Barta's bound for the XXZ model on a polyhedron of 9 quadrilaterals and 1 hexagon

For 13 spins 1/2, H = Σ (SᵢˣSⱼˣ + SᵢʸSⱼʸ + 2 SᵢᶻSⱼᶻ) over 21 bonds: the path 1–2–…–13, 1–4, 1–10, 2–13, 3–12, 4–7, 5–10, 6–9, 8–11, 10–13. Bound the lowest energy E with total Sᶻ = 1/2, and the step from E to the lowest energy with Sᶻ = 3/2.

Bounds are rounded outwards (lower ones down, upper ones up) unless marked “about”, and the stars' minima are rounded down. Errors and the step's range come from the printed bounds.

Rotating the sublattice {2,4,6,8,10,12} by π about z (Marshall) makes every exchange element −1/2, so E ≥ min Hψ/ψ for any ψ > 0 on the 1716 configurations with 6 spins down. If a counts antiparallel bonds, ψ = 1 has Hψ/ψ = 10.5 − 1.5a. As a is at most 21 and averages 21×2×6×7/(13×12) = 147/13, −21 ≤ E ≤ −6.461.

Take ψ = tᵃ with t = 1.44. Exchanging an antiparallel bond's spins adds −½t^(the change in a) to the diagonal energy. The worst configuration at each a:
a | configurations | down spins of the worst | Hψ/ψ
21 | 1 | {2,4,6,8,10,12} | −10.5 − ½(12t⁻⁴ + 4t⁻⁵ + 5t⁻⁶) ≥ −12.499
18 | 7 | {1,3,7,9,11,13} | −7.5 − ½(2t⁻² + 3t⁻³ + 13t⁻⁴) ≥ −9.997
17 | 14 | {2,4,5,8,10,12} | −6.5 − ½(t⁴ + t⁻¹ + 3t⁻² + 2t⁻³ + 10t⁻⁴) ≥ −11.219
16 | 24 | {1,2,6,8,10,12} | −5.5 − ½(t⁵ + 1 + 6t⁻² + 8t⁻⁴) ≥ −11.473
15 | 58 | {1,2,4,6,8,12} | −4.5 − ½(t⁶ + 1 + t⁻¹ + 7t⁻² + 2t⁻³ + 3t⁻⁴) ≥ −12.177
14 | 141 | {1,3,7,9,10,11} | −3.5 − ½(2t⁴ + 3 + t⁻¹ + 5t⁻² + 2t⁻³ + t⁻⁴) ≥ −11.304
13 | 216 | {1,4,5,8,10,12} | −2.5 − ½(2t⁴ + 2t + 2 + 5t⁻² + 2t⁻⁴) ≥ −10.679
12 | 332 | {2,5,6,9,10,12} | −1.5 − ½(t⁵ + 2t⁴ + 2 + 5t⁻² + 2t⁻⁴) ≥ −11.334
11 | 297 | {3,4,6,8,11,12} | −0.5 − ½(t⁶ + 2t⁴ + t + 1 + t⁻¹ + 3t⁻² + t⁻³ + t⁻⁴) ≥ −11.833
10 | 305 | {2,3,6,8,9,12} | 0.5 − ½(t⁶ + t⁵ + 2t² + 6) ≥ −12.128
9 | 173 | {1,4,5,9,10,11} | 1.5 − ½(t⁶ + t⁴ + 2t³ + 2t² + 3) ≥ −11.668
8 | 104 | {1,2,8,9,10,11} | 2.5 − ½(t⁵ + 4t⁴ + 2t² + 1) ≥ −11.770
7 | 31 | {1,2,3,4,7,8} | 3.5 − ½(t⁶ + t⁵ + 3t⁴ + 2t²) ≥ −12.578
6 | 11 | {8…13} | 4.5 − ½(6t⁴) ≥ −8.400
5 | 2 | {4…9} | 5.5 − ½(3t⁴ + 2t³) ≥ −3.936
So E ≥ −12.578. Raising t worsens the row a = 7, and lowering it a = 21. Numerically, those values of a hold <0.001% and 75% of the true state's weight.

For comparison, a star of d bonds with Sᶻ = m has its lowest level at −Δ/4 − ½√((d+1)²/4 + (Δ² − 1)m²) if |m| ≤ (d − 1)/2, where Δ = 2 is the zz coupling. Its polarized states, at Δd/4, lie higher. H is the sum of the stars of 3, 4 and 5 bonds around {2,4,6,8,10,12}, with the minima −0.5 − ½√(2² + 3×1²), −0.5 − ½√(2.5² + 3×1.5²) and −0.5 − ½√(3² + 3×2²), so E ≥ −4×1.823 − 2.303 − 2.792 = −12.387.

The eigenvector certifies −11.67306 ≤ E ≤ −11.67305. Barta's and Rayleigh's bounds, each optimized, with parameters counted after symmetry and errors relative to that upper end:
  tᵃ (1 parameter): −12.508 (7.2%) and −11.008 (5.7%)
  a factor per bond and site (18 parameters, 0.1 s): −11.900 (1.9%) and −11.476 (1.7%)
  + pairs at distance 2 (36 parameters, 0.3 s): −11.781 (0.92%) and −11.603 (0.60%)
  + all pairs (42 parameters, 0.5 s): −11.757 (0.72%) and −11.610 (0.54%)
Rayleigh's best t is about 1.859, and at its unrounded value Barta's bound is about −49.6.

With 5 spins down, such functions give [−9.486, −9.045]. So by them alone the step lies between −9.486 + 11.61 = 2.124 and −9.045 + 11.757 = 2.712. That sector's eigenvector certifies [−9.11609, −9.11608], and the two eigenvectors narrow the difference to [2.55696, 2.55698].